A donor with 49 nuclei, in a field

An electron spin 1/2 has H = 80 Sᶻ + Σ A S·I (model values, MHz) with 1 × ⁷⁵As (I = 3/2, A = 6), 24 × ²⁹Si (I = 1/2, A = 5) and 24 × ²⁹Si (I = 1/2, A = 1). Bound the lowest energy E at M = Sᶻ + Σ Iᶻ = −18, 0 and 18.

Bounds are rounded outwards (lower ones down, upper ones up), and the pieces' minima and the coefficients in Hψ/ψ are rounded down. Gains and percentages come from the printed bounds.

A star of bonds has no sign problem, so by Perron–Frobenius each group's total spin K is maximal in the lowest state, K = (3/2, 12, 12). Give each a piece A S·K + βSᶻ − μm, with m = Sᶻ + Kᶻ. These sum to H − μM if Σβ = 80 + 2μ, and then E ≥ μM + the sum of their minima. Their lower Breit–Rabi levels are −A/4 − μm − ½√(A²(K+½)² + 2Aβm + β²), or AK/2 ± β/2 − μm in the stretched states m = ±(K+½). With μ = 0, β = (35, 38, 7) gives E ≥ −22.649 − 50.546 − 9.819 = −83.014 at every M.

Barta's bound is E ≥ min Hψ/ψ for any ψ > 0, with the off-diagonal elements made negative. View a group as 2K qubits with n up, and take ψ = Π zⁿ. To the diagonal energy, flip-flops add −Σ|A|z(2K − n)/2 with the electron up, and −Σ|A|n/(2z) with it down.

M = −18. The basis state Sᶻ = −1/2, Kᶻ = (3/2, −7, −12) gives E ≤ −(80 + 6×3/2 − 5×7 − 1×12)/2 = −21. With μ = −2.2 the minima are:
  A = 6, β = 9.6, at m = −1: −1.5 − 2.2 − ½√(12² − 115.2 + 9.6²) ≥ −9.200
  A = 5, β = 53, at m = −11/2: −1.25 − 12.1 − ½√(62.5² − 2915 + 53²) ≥ −44.174
  A = 1, β = 13, at m = −23/2: −0.25 − 25.3 − ½√(12.5² − 299 + 13²) ≥ −28.112
So E ≥ −9.200 − 44.174 − 28.112 + 39.6 = −41.886. With z = (0.97, 0.7, 0.089), Hψ/ψ is at least:
  electron up, Σn = 7: −52.298 + 5.91n₁ + 4.25n₂ + 0.544n₃, least at (0, 0, 7): −48.49
  electron down, Σn = 8: 0.5 − 6.093n₁ − 6.072n₂ − 6.118n₃, least at (0, 0, 8): −48.444
So E ≥ −48.49 by Barta. Diagonalizing 56 states certifies [−39.1740, −39.1739], with ⟨Kᶻ⟩ ≈ (−0.46, −5.53, −11.77).

M = 0. The basis state Sᶻ = −1/2, Kᶻ = (3/2, 11, −12) gives E ≤ −(80 + 6×3/2 + 5×11 − 1×12)/2 = −66. With μ = −1 the minima are:
  A = 6, β = 17, at m = 1: −1.5 + 1 − ½√(12² + 204 + 17²) ≥ −13.120
  A = 5, β = 38, at m = 19/2: −1.25 + 9.5 − ½√(62.5² + 3610 + 38²) ≥ −39.080
  A = 1, β = 23, at m = −25/2 (stretched): 6 − 11.5 − 12.5 ≥ −18.000
So E ≥ −13.120 − 39.080 − 18.000 = −70.2. With z = (1.77, 1.77, 1), Hψ/ψ is at least:
  electron up, Σn = 25: −134.63 + 8.31n₁ + 6.925n₂ + n₃, least at (0, 1, 24): −103.705
  electron down, Σn = 26: 0.5 − 4.695n₁ − 3.913n₂ − n₃, least at (3, 23, 0): −103.584
So E ≥ −103.705 by Barta. Diagonalizing 192 states certifies [−68.6789, −68.6788], with ⟨Kᶻ⟩ ≈ (1.39, 10.87, −11.78).

M = 18. The basis state Sᶻ = −1/2, Kᶻ = (3/2, 12, 5) gives E ≤ −(80 + 6×3/2 + 5×12 + 1×5)/2 = −77. With μ = −0.41 the minima are:
  A = 6, β = 27.18, at m = 1: −1.5 + 0.41 − ½√(12² + 326.16 + 27.18²) ≥ −18.475
  A = 5, β = 21, at m = 23/2: −1.25 + 4.715 − ½√(62.5² + 2415 + 21²) ≥ −37.652
  A = 1, β = 31, at m = 11/2: −0.25 + 2.255 − ½√(12.5² + 341 + 31²) ≥ −17.089
So E ≥ −18.475 − 37.652 − 17.089 − 7.38 = −80.596. With z = (5.97, 7.37, 40.8), Hψ/ψ is at least:
  electron up, Σn = 43: −986.03 + 20.91n₁ + 20.925n₂ + 20.9n₃, least at (3, 16, 24): −86.9
  electron down, Σn = 44: 0.5 − 3.503n₁ − 2.84n₂ − 0.513n₃, least at (3, 24, 17): −86.89
So E ≥ −86.9 by Barta. Diagonalizing 56 states certifies [−78.613, −78.612], with ⟨Kᶻ⟩ ≈ (1.47, 11.78, 5.23).

Each bound's distance from the upper end of E's enclosure, relative to that end's gain below the basis state. The last two bounds optimize a log ψ that is quadratic in the n's:
M | gain | pieces | Barta | quadratic, lower | quadratic, upper
−18 | 18.1739 | 15% | 51% | −39.1809 (0.039%) | −39.1739 (<0.01%)
0 | 2.6788 | 57% | 1308% | −69.98 (49%) | −68.6763 (0.093%)
18 | 1.612 | 123% | 514% | −79.74 (70%) | −78.594 (1.1%)